2 particles with the Gaussian core exp(−4r²) in a periodic 3D cell

2 identical classical particles lie in a periodic cell of volume 2, which is a 1 : 1 : 2 box. They and their images interact by v(r) = exp(−4r²). Enclose e₀, the least value of the energy per particle e.

Bounds, including those on the frustration, are rounded outwards (lower ones down, upper ones up). Gaps come from the printed bounds.

The edges are 1, 1, 2, and the wave exp(2πik·x) with indices (n₁ n₂ n₃) has k² = q/4, where q = 4n₁² + 4n₂² + n₃². Take Ewald's split v = s + w with s = v and w = 0, as this Gaussian is narrow, and let a hat denote the Fourier transform. Then e = b + ½ Σ s(r) + ½ Σ m ŵ(k). The first sum is over a particle's partners and images, averaged over particles, and the second over k ≠ 0, with m = |Σ exp(2πik·x)|²/4. The constant is b = [ŵ(0) − w(0)]/2 = 0. Both sums are nonnegative, and a particle's own images give 0.0373, so e₀ ≥ 0.03730.

A Bravais lattice fits if its reciprocal basis has integer indices with determinant ±2. The best found are:
basis | q | first three r (partners) | ½ Σ s | e, at most
(0 0 2) (1 0 1) (0 1 1) | 4, 5, 5 | 1 (4), 1.225 (8), 1.414 (4) | 0.0472242193 | 0.047224220
(1 0 0) (0 0 2) (0 1 1) | 4, 4, 5 | 1 (4), 1.118 (4), 1.414 (4) | 0.05128 | 0.05128
(1 0 0) (0 1 0) (0 0 2) | 4, 4, 4 | 1 (6), 1.414 (12), 1.732 (8) | 0.056985 | 0.05699
(0 0 1) (1 1 0) (1 −1 0) | 1, 8, 8 | 0.707 (4), 1 (4), 1.414 (4) | 0.3082 | 0.309
None of 304 numerical descents beats the first.

Following Delsarte and Yudin, move a function g(x) = Σ g_k cos(2πk·x)/2 from the first sum to the second. Both stay nonnegative if g lies below s summed over images and g_k ≥ −ŵ(k), and the bound rises by [g₀ − g(0)]/2. Linear programs find g, and Taylor bounds on boxes prove the inequality. Gaps are relative to the 0.0472 between b and the upper bound. The relaxed (dual) optimum can give an unused wave an impossible m ≤ −0.002, and the first with k² < 5.5 is named.
q up to | waves | lower bound | gap | violated | seconds
1 | 2 | 0.047224211 | 1.9×10⁻⁵% | – | 0.08 (second of two passes)
So 0.047224211 ≤ e₀ ≤ 0.047224220. The smallest gaps also reflect the solver's tolerance, which tightens from row to row.

The waves of the best certificate, with m averaged over those related by symmetry (uncertified; 0 means zero within the solvers' tolerance):
indices | number | q | k | g_k | m, relaxed | m, trial
(0 0 1) | 2 | 1 | 0.500 | 0.0345 | 0 | 0

The infinite fcc crystal has e = 0.038983836. This cell provably frustrates it, by between 0.00824 and 0.00825 per particle.